Lower bounds from smaller clusters, for charges (−2, +2, +2, −1) of masses (3, 2, 1.5, 1) in a plane

Four point charges move in a continuous plane, with H = Σ pᵢ²/2mᵢ + Σᵢ<ⱼ qᵢqⱼ/rᵢⱼ and ħ = 1. Particles 1 to 4 have charges −2, +2, +2, −1 and masses 3, 2, 1.5, 1. E is the bottom of the spectrum, at zero total momentum. Labels such as 12 name groups of particles. Bound E by splitting H.

Bounds are rounded outwards (lower ones down, upper ones up). Gaps, and percentages of them, come from the printed numbers.

If H is split into pieces, E is at least the sum of their ground energies. An attraction −g/r with kinetic energy νk²/2, where the momentum k is conjugate to the separation, has the ground energy −2g²/ν. An isolated pair has ν = 1/mᵢ + 1/mⱼ:
attracting pairs | g | ν | energy alone
12 | 4 | 5/6 | −38.4
13 | 4 | 1 | −32
24 | 2 | 1.5 | −16/3
34 | 2 | 5/3 | −4.8

Drop the repulsions (14, 23) and divide each particle's kinetic energy equally among its attractions. Rounded down, the pairs get ν₁₂ = 5/12; ν₁₃ = 0.5; ν₂₄ = 0.75; ν₃₄ = 5/6, so E ≥ −2[16/(5/12) + 16/0.5 + 4/0.75 + 4/(5/6)] ≥ −161.07. Better, particle 1 gives 0.75 to 12 and 0.25 to 13; 2 gives all to 12; 3 gives all to 13; 4 gives 0.5 to 24 and 0.5 to 34. Then ν₁₂ = ν₁₃ = 0.75; ν₂₄ = ν₃₄ = 0.5, and E ≥ −2[2 × 16/0.75 + 2 × 4/0.5] ≥ −117.34.

At zero total momentum p₁ can be eliminated, and any combination Σcₙpₙ with cⱼ − cᵢ = 1 (and c₁ = 0) is conjugate to the separation of i and j. A semidefinite program picks
k₁₂ = p₂ + 0.24p₃ + 0.43p₄, ν₁₂ = 0.782
k₁₃ = 0.18p₂ + p₃ + 0.37p₄, ν₁₃ = 0.912
k₂₄ = −0.15p₂ + 0.07p₃ + 0.85p₄, ν₂₄ = 0.769
k₃₄ = 0.05p₂ − 0.21p₃ + 0.79p₄, ν₃₄ = 0.791
To three decimals, Σνk² is 0.831p₂² + 0.996p₃² + 1.319p₄² + 0.671p₂·p₃ + 0.66p₂·p₄ + 0.665p₃·p₄, and twice the kinetic energy is 0.833p₂² + p₃² + 1.333p₄² + 0.667p₂·p₃ + 0.667p₂·p₄ + 0.667p₃·p₄. Unrounded, the latter minus the former is positive semidefinite. So E ≥ −2[16/0.782 + 16/0.912 + 4/0.769 + 4/0.791] ≥ −96.53.

A triple can also keep part of a repulsion. Each takes a positive part of the kinetic form, which fixes its three ν (rounded here, with their shares of the isolated values; the rest of each is spent in triples that lack that pair). Its energy is at least inf (hφ)/φ for its Hamiltonian h and any φ > 0 (Barta). Here log φ is a polynomial of 255 terms in compactified distances, and Bernstein expansions verify the infimum. With optimized shares:
123: potential −3.28/r₁₂ − 3.52/r₁₃ + 3.88/r₂₃, with ν₁₂ = 0.6666 (80%), ν₁₃ = 0.8082 (81%), ν₂₃ = 0.7447 (64%). Its pair 12 alone would have −32.28, and the triple is above −33.477.
124: potential −0.72/r₁₂ − 1.64/r₂₄ + 1.26/r₁₄, with ν₁₂ = 0.1648 (20%), ν₂₄ = 0.6952 (46%), ν₁₄ = 0.2985 (22%). Its pair 24 alone would have −7.738, and the triple is above −7.849.
134: potential −0.48/r₁₃ − 1.48/r₃₄ + 0.74/r₁₄, with ν₁₃ = 0.1783 (18%), ν₃₄ = 0.8352 (50%), ν₁₄ = 0.2854 (21%). Its pair 34 alone would have −5.245, and the triple is above −5.351.
234: potential −0.36/r₂₄ − 0.52/r₃₄ + 0.12/r₂₃, with ν₂₄ = 0.3564 (24%), ν₃₄ = 0.4193 (25%), ν₂₃ = 0.0100 (0.86%). Its pair 34 alone would have −1.290, and the triple is above −2.441, by a smaller φ of 71 terms.
So E ≥ −33.477 − 7.849 − 5.351 − 2.441 ≥ −49.12.

From above, 200 correlated Gaussians give E ≤ −45.44, in ball arithmetic. Relative to that energy:
pieces | E ≥ | gap | seconds
pairs, equal shares | −161.07 | 254% | –
pairs, tuned shares | −117.34 | 158% | –
pairs, mixed momenta | −96.53 | 112% | 0.05
triples | −49.12 | 8.1% | 280
Thus −49.12 ≤ E ≤ −45.44, from the row for triples. Triples close 93% of the gap that pairs leave.

The rest is uncertified. The triples' own trial energies add up to −48.25, so up to about 24% of their gap comes from bounding them, and the rest from the splitting. With the repulsions dropped, the best triples would give about −93.9. In the Gaussian state the repulsion is 7.74 (14) and 19.9 (23), or 54% of the pairs' gap of 51.09. Each triple's mean in that state exceeds its bound. The last column is the loss, relative to |E|, of the best splitting without that triple and its copies.
triple | mean | excess, over all copies | loss without it
123 | −32.446 | 1.031 | 59%
124 | −6.688 | 1.161 | 6.9%
134 | −4.361 | 0.990 | 2.4%
234 | −1.949 | 0.492 | under 0.5%

The relaxations' optimal ⟨1/r⟩, beside the Gaussian state's:
pairs | coupling | pairs' optimum | triples' optimum | Gaussians
12 | −4 | 20.5 | 15 | 16.2
13 | −4 | 17.5 | 9.3 | 8.91
14 | +2 | dropped | 3.7 | 3.87
23 | +4 | dropped | 4.3 | 4.98
24 | −2 | 10.4 | 5.5 | 4.29
34 | −2 | 10.1 | 5.9 | 4.77